The ground-state spin of Ni₁₃ as a 13-site fragment of the face-centred cubic lattice

All 13 sites are Ni²⁺ (s = 1). H = Σ J Sᵢ·Sⱼ over 18 bonds (model values, cm⁻¹):
J = 10 on 1–2, 1–4, 2–3, 2–4, 3–4, 4–9, 5–7, 5–10, 6–7, 6–10, 7–9, 7–10, 8–11, 8–12, 9–11, 11–12, 11–13, 12–13
Without diagonalizing, which total spin from 0 to 13 has the least energy E(S)? M is the total Sᶻ.

Bounds are rounded outwards (lower ones down, upper ones up). Differences and the percentage come from the printed bounds.

Lieb–Mattis fails on the loop 1–2–4–1, with its 3 antiferromagnetic bonds. A best collinear state turns 2, 4, 7, 10, 11, 12 down and frustrates 2–4, 7–10, 11–12, for an energy −180 + 2×30 = −120 and |M| = 1. A matrix-product state certifies E(1) ≤ −175.26. Any sector with a lower bound above that is out.

Split H − 20M into solvable pieces, whose minima add up to a lower bound. S(A) sums the spins on the sites A, and a ⊗ b → c gives the sizes of two spins and of their sum. M′ is a piece's own M:
  4 S₂·S(1,3) − 8M′ is least at 1 ⊗ 2 → 1: 4×(−3) − 8×1 = −20; likewise S₁₀·S(5,6) and S₁₂·S(8,13)
  0.75 S₄·S(1,3) − 1.5M′ is least at 1 ⊗ 2 → 1: 0.75×(−3) − 1.5×1 = −3.75; likewise S₇·S(5,6) and S₁₁·S(8,13)
  1.5 S₄·S(1,9) − 3M′ is least at 1 ⊗ 2 → 1: 1.5×(−3) − 3×1 = −7.5; likewise S₄·S(3,9), S₇·S(5,9), S₇·S(6,9), S₁₁·S(8,9) and S₁₁·S(9,13)
  1.75 S₄·S(1,3,9) − 0.5M′ is least at 1 ⊗ 3 → 2: 1.75×(−4) − 0.5×2 = −8; likewise S₇·S(5,6,9) and S₁₁·S(8,9,13)
  5.25 S₉·S(4,7,11) is least at 1 ⊗ 3 → 2: 5.25×(−4) = −21
  2.5 S(1,2,4)² − 5M′ is least at spin 0: 2.5×0 − 5×0 = 0; likewise S(2,3,4)², S(5,7,10)², S(6,7,10)², S(8,11,12)² and S(11,12,13)²
  S(1,3)·S(2,4) − 2M′ is least at 2 ⊗ 2 → 1: −5 − 2×1 = −7; likewise S(5,6)·S(7,10) and S(8,13)·S(11,12)
Bonds in several pieces get their full J: 5 + 4 + 1 = 10 on 1–2; 5 + 1.75 + 1.5 + 1 + 0.75 = 10 on 1–4; 2×5 = 10 on 2–4; 5.25 + 1.75 + 2×1.5 = 10 on 4–9 (and bonds equivalent by symmetry). The pieces' fields total 8 + 5 + 3 + 2 + 1.5 + 0.5 = 20 on 1, 3, 5, 6, 8, 13; 8 + 2×5 + 2 = 20 on 2, 10, 12; 2×5 + 2×3 + 2 + 1.5 + 0.5 = 20 on 4, 7, 11; 6×3 + 3×0.5 = 19.5 on 9. The field missing on single spins costs at most 0.5×1 = 0.5. Subtract the squares' s(s+1) terms, 90. The sum is −3×20 − 3×3.75 − 6×7.5 − 3×8 − 21 − 3×7 − 0.5 − 90 = −272.75, so at M = S, E(S) ≥ −272.75 + 20S. That reaches −175.26 at S ≈ 4.87, and excludes S ≥ 5.

A moment bound minimizes ⟨H⟩ requiring only ⟨O†O⟩ ≥ 0 for spin polynomials O of a given degree (at degree 3, scalars and vectors on connected sites), and that S² acts as S(S+1) in the moments used. Optimality adds two facts about a sector's lowest state: ⟨[H, Sᵢ·Sⱼ×Sₖ]⟩ = 0, and ⟨[O, [H, O]]⟩ ≥ 0 for O = Σ c Sᵢ·Sⱼ. Certified bounds on E(S) (costs are for S = 1), with a dash where one wasn't run:
S | multiplets | degree 1 (13 moments, <0.1 s) ≥ | degree 2 (274, 0.3 s) ≥ | + optimality (274, 0.5 s) ≥ | + degree 3 (625, 1 s) ≥ | trial ≤
0 | 11,298 | −226.91 | −171.40 | −171.31 | −169.84 | −168.82
1 | 30,537 | −240.01 | −176.17 | −175.90 | −175.42 | −175.26
2 | 41,262 | −238.22 | −170.56 | −170.19 | −167.28 | −165.63
3 | 42,042 | −233.00 | −161.00 | – | – | –
4 | 35,178 | −224.42 | −148.00 | – | – | –
5 | 24,882 | −212.49 | −131.60 | – | – | –
The spins not listed are already excluded.

Degree 1 removes none; degree 2 removes S = 0, 2, 3 and 4. E(1) is enclosed to 0.16 cm⁻¹ (0.091% of 175.26). So the ground state has S = 1, as the collinear state suggests. The lowest level of another spin lies between −169.84 + 175.26 = 5.42 and −168.82 + 175.42 = 6.6 cm⁻¹ higher.

Uncertified mean ⟨Sᶻᵢ⟩ at M = S = 1 in the last relaxation (trial state in brackets): 0.44 (0.44) on {1,3,5,6,8,13}, −0.29 (−0.29) on {2,10,12}, −0.43 (−0.43) on {4,7,11}, 0.52 (0.53) on {9}. Over all sites they add up to M, apart from rounding.